Lower bounds from smaller clusters, for t d K⁻ π⁻ μ⁻

Five point charges move in continuous three-dimensional space, with H = Σ pᵢ²/2mᵢ + Σᵢ<ⱼ qᵢqⱼ/rᵢⱼ and ħ = 1. Particles 1 to 5 are t, d, K⁻, π⁻, μ⁻, with charges +1, +1, −1, −1, −1 and masses 26.58, 17.75, 4.672, 1.321, 1 in muon masses, so that energies are in muonic hartree. Only Coulomb forces act, and nothing decays. E is the bottom of the spectrum, at zero total momentum. Labels such as 13 name groups of particles. Bound E by splitting H.

Bounds are rounded outwards (lower ones down, upper ones up), with each ν in the sums over pairs rounded down. Gaps, and percentages of them, come from the printed numbers.

If H is split into pieces, E is at least the sum of their ground energies. An attraction −g/r with kinetic energy νk²/2, where the momentum k is conjugate to the separation, has the ground energy −g²/(2ν). An isolated pair has ν = 1/mᵢ + 1/mⱼ:
attracting pairs | g | ν | energy alone
13 | 1 | 1/26.58 + 1/4.672 | −1.987
14 | 1 | 1/26.58 + 1/1.321 | −0.6292
15 | 1 | 1/26.58 + 1 | −0.4819
23 | 1 | 1/17.75 + 1/4.672 | −1.849
24 | 1 | 1/17.75 + 1/1.321 | −0.6147
25 | 1 | 1/17.75 + 1 | −0.4733

Drop the repulsions (12, 34, 35, 45) and divide each particle's kinetic energy equally among its attractions. Rounded down, the pairs get ν₁₃ = 0.1195; ν₁₄ = 0.3910; ν₁₅ = 0.5125; ν₂₃ = 0.1257; ν₂₄ = 0.3972; ν₂₅ = 0.5187, so E ≥ −½[1/0.1195 + 1/0.3910 + 1/0.5125 + 1/0.1257 + 1/0.3972 + 1/0.5187] ≥ −12.6390. Better, particle 1 gives all to 13; 2 gives all to 23; 3 gives 0.54 to 13 and 0.46 to 23; 4 gives 0.5 to 14 and 0.5 to 24; 5 gives 0.5 to 15 and 0.5 to 25. Then ν₁₃ = 0.1532; ν₁₄ = ν₂₄ = 0.3785; ν₁₅ = ν₂₅ = 0.5; ν₂₃ = 0.1547, and E ≥ −½[1/0.1532 + 2 × 1/0.3785 + 2 × 1/0.5 + 1/0.1547] ≥ −11.1378.

At zero total momentum p₁ can be eliminated, and any combination Σcₙpₙ with cⱼ − cᵢ = 1 (and c₁ = 0) is conjugate to the separation of i and j. A semidefinite program picks
k₁₃ = 0.428p₂ + p₃ + 0.247p₄ + 0.249p₅, ν₁₃ = 0.1935
k₁₄ = 0.09p₂ + 0.05p₃ + p₄ + 0.056p₅, ν₁₄ = 0.427
k₁₅ = 0.056p₂ + 0.032p₃ + 0.035p₄ + p₅, ν₁₅ = 0.541
k₂₃ = −0.478p₂ + 0.522p₃ − 0.175p₄ − 0.17p₅, ν₂₃ = 0.202
k₂₄ = −0.103p₂ − 0.037p₃ + 0.897p₄ − 0.033p₅, ν₂₄ = 0.431
k₂₅ = −0.065p₂ − 0.023p₃ − 0.021p₄ + 0.935p₅, ν₂₅ = 0.543
To three decimals, Σνk² is 0.094p₂² + 0.251p₃² + 0.793p₄² + 1.035p₅² + 0.076p₂·p₃ + 0.076p₂·p₄ + 0.076p₂·p₅ + 0.075p₃·p₄ + 0.075p₃·p₅ + 0.075p₄·p₅, and twice the kinetic energy is 0.094p₂² + 0.252p₃² + 0.795p₄² + 1.038p₅² + 0.075p₂·p₃ + 0.075p₂·p₄ + 0.075p₂·p₅ + 0.075p₃·p₄ + 0.075p₃·p₅ + 0.075p₄·p₅. Unrounded, the latter minus the former is positive semidefinite. So E ≥ −½[1/0.1935 + 1/0.427 + 1/0.541 + 1/0.202 + 1/0.431 + 1/0.543] ≥ −9.2354.

A triple can also keep part of a repulsion. Each takes a positive part of the kinetic form, which fixes its three ν (rounded here, with their shares of the isolated values; the rest of each is spent in triples that lack that pair). Its energy is at least inf (hφ)/φ for its Hamiltonian h and any φ > 0 (Barta). Here log φ is a polynomial of 255 terms in compactified distances, and Bernstein expansions verify the infimum. With optimized shares:
134: potential −0.19/r₁₃ − 0.45/r₁₄ + 0.54/r₃₄, with ν₁₃ = 0.04018 (16%), ν₁₄ = 0.22537 (28%), ν₃₄ = 0.07524 (7.7%). Its pair 13 alone would have −0.4492, and the triple is above −0.45301.
135: potential −0.18/r₁₃ − 0.54/r₁₅ + 0.54/r₃₅, with ν₁₃ = 0.03669 (15%), ν₁₅ = 0.33018 (32%), ν₃₅ = 0.15587 (13%). Its pair 13 alone would have −0.4415, and the triple is above −0.44822.
145: potential −0.38/r₁₄ − 0.46/r₁₅ + 0.46/r₄₅, with ν₁₄ = 0.1851 (23%), ν₁₅ = 0.2703 (26%), ν₄₅ = 0.3432 (20%). Its pair 15 alone would have −0.3914, and the triple is above −0.39625.
234: potential −0.17/r₂₃ − 0.39/r₂₄ + 0.46/r₃₄, with ν₂₃ = 0.03896 (14%), ν₂₄ = 0.20504 (25%), ν₃₄ = 0.06525 (6.7%). Its pair 23 alone would have −0.3709, and the triple is above −0.37491.
235: potential −0.17/r₂₃ − 0.47/r₂₅ + 0.46/r₃₅, with ν₂₃ = 0.03808 (14%), ν₂₅ = 0.29035 (27%), ν₃₅ = 0.11813 (9.7%). Its pair 25 alone would have −0.3804, and the triple is above −0.38878.
245: potential −0.44/r₂₄ − 0.53/r₂₅ + 0.54/r₄₅, with ν₂₄ = 0.2151 (26%), ν₂₅ = 0.3121 (30%), ν₄₅ = 0.2750 (16%). Its pair 24 alone would have −0.4500, and the triple is above −0.45417.
123: potential −0.63/r₁₃ − 0.66/r₂₃ + 0.79/r₁₂, with ν₁₃ = 0.1659 (66%), ν₂₃ = 0.1821 (67%), ν₁₂ = 0.0004 (0.43%). Its pair 13 alone would have −1.196, and the triple is above −1.21353.
124: potential −0.17/r₁₄ − 0.17/r₂₄ + 0.21/r₁₂, with ν₁₄ = 0.1145 (14%), ν₂₄ = 0.1145 (14%), ν₁₂ < 0.0001. Its pair 14 alone would have −0.1262, and the triple is above −0.12655.
No attraction goes to 125. So E ≥ −0.45301 − 0.44822 − 0.39625 − 0.37491 − 0.38878 − 0.45417 − 1.21353 − 0.12655 ≥ −3.8555.

From above, 300 correlated Gaussians give E ≤ −2.7152, in ball arithmetic. Relative to that energy:
pieces | E ≥ | gap | seconds
pairs, equal shares | −12.6390 | 365% | –
pairs, tuned shares | −11.1378 | 310% | –
pairs, mixed momenta | −9.2354 | 240% | 0.07
triples | −3.8555 | 42% | 210
Thus −3.8555 ≤ E ≤ −2.7152, from the row for triples. Triples close 83% of the gap that pairs leave.

The rest is uncertified. The triples' own trial energies add up to −3.8061, so up to about 4.3% of their gap comes from bounding them, and the rest from the splitting. With the repulsions dropped, the best triples would give about −8.86. In the Gaussian state the repulsion is 1.45 (12), 0.963 (34), 0.00746 (35) and 0.00746 (45), or 37% of the pairs' gap of 6.5202. Each triple's mean in that state exceeds its bound. The last column is the loss, relative to |E|, of the best splitting without that triple and its copies.
triple | mean | excess, over all copies | loss without it
134 | −0.21015 | 0.24286 | 8.1%
135 | −0.35821 | 0.09001 | 5.7%
145 | −0.27388 | 0.12237 | 5.5%
234 | −0.15205 | 0.22286 | 6.8%
235 | −0.27338 | 0.11540 | 4.6%
245 | −0.33567 | 0.11850 | 6.6%
123 | −1.12424 | 0.08929 | 55%
124 | 0.01236 | 0.13891 | 1.8%

The relaxations' optimal ⟨1/r⟩, beside the Gaussian state's:
pairs | coupling | pairs' optimum | triples' optimum | Gaussians
12 | +1 | dropped | 0.47 | 1.45
13 | −1 | 5.17 | 2.3 | 3.17
14 | −1 | 2.34 | 1.0 | 1.09
15 | −1 | 1.85 | 0.88 | 0.00746
23 | −1 | 4.95 | 2.0 | 2.42
24 | −1 | 2.32 | 1.0 | 1.16
25 | −1 | 1.84 | 0.89 | 0.00746
34 | +1 | dropped | under 0.02 | 0.963
35 | +1 | dropped | not resolved | 0.00746
45 | +1 | dropped | 0.037 | 0.00746